A particle in a polyiamond of 46 triangles

·· ·· ·· ·· ·· ▲A ·· ▲B ·· ·· ·· ··
·· ·· ·· ·· ▲C ▼D ▲E ▼F ▲G ·· ·· ··
·· ·· ▼H ▲I ▼J ▲K ▼L ▲M ▼N ▲O ▼P ▲Q
·· ▼R ▲S ▼T ▲U ▼V ▲W ▼X ▲Y ▼Z ▲a ··
·· ▲b ▼c ▲d ▼e ▲f ▼g ▲h ▼i ▲j ▼k ··
▲l ▼m ▲n ▼o ▲p ▼q ▲r ▼s ·· ▼t ·· ··

These equilateral triangles of side 1 are joined along their common edges. Bound the lowest eigenvalue λ₁ of the continuum −∇² with hard walls. Is the uncorrected Crouzeix–Raviart level a lower bound?

Bounds are rounded outwards (lower ones down, upper ones up), and the tabulated levels μ are rounded down. Gaps and percentages come from the printed numbers.

The area is 23√3/2, so Faber–Krahn gives λ₁ ≥ 0.9121. Along the three lattice directions, chord lengths ℓ are at most (6, 5, 5) in L; (5, 5, 5) in M and X; (6, 5, 4) in I, J, K, T, U, V and e. Each chord costs at least π²/ℓ², |∇ψ|² is 2/3 of the three squared derivatives' sum, and no triangle, listed or not, has a smaller Σ1/ℓ² than the first, so λ₁ ≥ (2π²/3)(1/36 + 1/25 + 1/25) ≥ 0.7091.

Crouzeix–Raviart functions are linear on each triangle and match only at edge midpoints. Their lowest level μ obeys μu = 16u − 4s, where s sums u over the other edges of an edge's two triangles. By Collatz–Wielandt, the largest s/u for any positive u on the 57 inner edges bounds μ from below:

edge | u | s | s/u ≤
AD | 16 | 24 + 36 = 60 | 3.750
BF | 16 | 36 + 23 = 59 | 3.688
CD | 24 | 16 + 37 + 36 = 89 | 3.709
CJ | 37 | 24 + 48 + 64 = 136 | 3.676
DE | 36 | 16 + 24 + 36 + 58 = 134 | 3.723
EF | 36 | 16 + 36 + 58 + 23 = 133 | 3.695
EL | 58 | 36 + 36 + 73 + 71 = 216 | 3.725
FG | 23 | 16 + 36 + 33 = 85 | 3.696
GN | 33 | 23 + 59 + 41 = 123 | 3.728
HI | 27 | 48 + 51 = 99 | 3.667
IJ | 48 | 37 + 27 + 51 + 64 = 179 | 3.730
IT | 51 | 27 + 48 + 48 + 68 = 191 | 3.746
JK | 64 | 37 + 48 + 73 + 82 = 240 | 3.750
KL | 73 | 58 + 64 + 82 + 71 = 275 | 3.768
KV | 82 | 64 + 73 + 83 + 88 = 308 | 3.757
LM | 71 | 58 + 73 + 59 + 76 = 266 | 3.747
MN | 59 | 33 + 71 + 76 + 41 = 221 | 3.746
MX | 76 | 71 + 59 + 84 + 71 = 285 | 3.750
NO | 41 | 33 + 59 + 23 + 38 = 153 | 3.732
OP | 23 | 41 + 38 + 7 = 86 | 3.740
OZ | 38 | 41 + 23 + 51 + 27 = 142 | 3.737
PQ | 7 | 23 | 3.286
RS | 23 | 48 + 37 = 85 | 3.696
ST | 48 | 51 + 23 + 37 + 68 = 179 | 3.730
Sc | 37 | 23 + 48 + 24 + 42 = 137 | 3.703
TU | 68 | 51 + 48 + 83 + 74 = 256 | 3.765
UV | 83 | 82 + 68 + 74 + 88 = 312 | 3.760
Ue | 74 | 68 + 83 + 59 + 68 = 278 | 3.757
VW | 88 | 82 + 83 + 84 + 81 = 330 | 3.750
WX | 84 | 76 + 88 + 81 + 71 = 316 | 3.762
Wg | 81 | 88 + 84 + 70 + 63 = 305 | 3.766
XY | 71 | 76 + 84 + 51 + 56 = 267 | 3.761
YZ | 51 | 38 + 71 + 56 + 27 = 192 | 3.765
Yi | 56 | 71 + 51 + 51 + 37 = 210 | 3.750
Za | 27 | 38 + 51 + 12 = 101 | 3.741
ak | 12 | 27 + 17 = 44 | 3.667
bc | 24 | 37 + 11 + 42 = 90 | 3.750
bm | 11 | 24 + 6 + 10 = 40 | 3.637
cd | 42 | 37 + 24 + 59 + 38 = 158 | 3.762
de | 59 | 74 + 42 + 38 + 68 = 222 | 3.763
do | 38 | 42 + 59 + 19 + 23 = 143 | 3.764
ef | 68 | 74 + 59 + 70 + 51 = 254 | 3.736
fg | 70 | 81 + 68 + 51 + 63 = 263 | 3.758
fq | 51 | 68 + 70 + 27 + 25 = 190 | 3.726
gh | 63 | 81 + 70 + 51 + 35 = 237 | 3.762
hi | 51 | 56 + 63 + 35 + 37 = 191 | 3.746
hs | 35 | 63 + 51 + 16 = 130 | 3.715
ij | 37 | 56 + 51 + 17 + 15 = 139 | 3.757
jk | 17 | 12 + 37 + 15 = 64 | 3.765
jt | 15 | 37 + 17 = 54 | 3.600
lm | 6 | 11 + 10 = 21 | 3.500
mn | 10 | 11 + 6 + 19 = 36 | 3.600
no | 19 | 38 + 10 + 23 = 71 | 3.737
op | 23 | 38 + 19 + 27 = 84 | 3.653
pq | 27 | 51 + 23 + 25 = 99 | 3.667
qr | 25 | 51 + 27 + 16 = 94 | 3.760
rs | 16 | 35 + 25 = 60 | 3.750

So μ ≥ 16 − 4×275/73 = 68/73, from KL. Liu's bound 1/λ₁ ≤ 1/μ + (0.1893h)² allows for what such functions miss on triangles of side h. With h = 1 it gives λ₁ ≥ 0.9014. From above, take a continuous piecewise linear ψ with these values on the lattice with h = 1/2, where dots lie on the wall:

                         ·       ·
                       ·   ·   ·   ·
                     ·   2   ·   2   ·
                   ·   4   6   6   4   ·
         ·   ·   ·   6  10  11  10   6   ·   ·   ·
           ·   3   8  13  16  15  12   7   3   0   ·
     ·   ·   ·   8  14  18  19  17  12   7   ·   ·   ·
       ·   3   8  14  18  20  19  15  10   5   ·
         ·   6  12  16  19  19  16  11   7   3   ·
       ·   4   9  13  16  16  14  10   6   3   ·
     ·   2   5   8  11  12  11   7   ·   2   ·
   ·   1   2   4   5   6   6   4   ·   ·   ·
 ·   ·   ·   ·   ·   ·   ·   ·   ·       ·

With Σψ² = 7939 and Σψψ′ = 22062 over neighbouring pairs, λ₁ ≤ 32(23817 − 22062)/(23817 + 22062) ≤ 1.225. On finer meshes, the same two methods give:

h | edges | μ | lower | upper | gap/upper | time
1/2 | 252 | 1.092 | 1.081 | 1.215 | 11% | 9 ms
1/4 | 1056 | 1.12399 | 1.1211 | 1.1704 | 4.2% | 20 ms
1/8 | 4320 | 1.136623 | 1.1359 | 1.1550 | 1.7% | 70 ms
1/16 | 17472 | 1.14172 | 1.14153 | 1.14915 | 0.66% | 0.8 s (also bounding λ₂ to λ₅)

Given λ₂ ≥ 2.48 from the last mesh, Lehmann–Goerisch with 3481 quartic functions narrows this to 1.145305 ≤ λ₁ ≤ 1.145338.

At h = 1, μ ≈ 1.010. With λ₁ ≈ 1.14532, and from h = 1 to 1/16, μ/λ₁ − 1 is −12%, −4.7%, −1.9%, −0.76% and −0.31%. So μ isn't seen to exceed λ₁ on these meshes, though only Liu's term guarantees a bound. That term accounts for 17% of the slack at h = 1/2 and 5.0% at 1/16.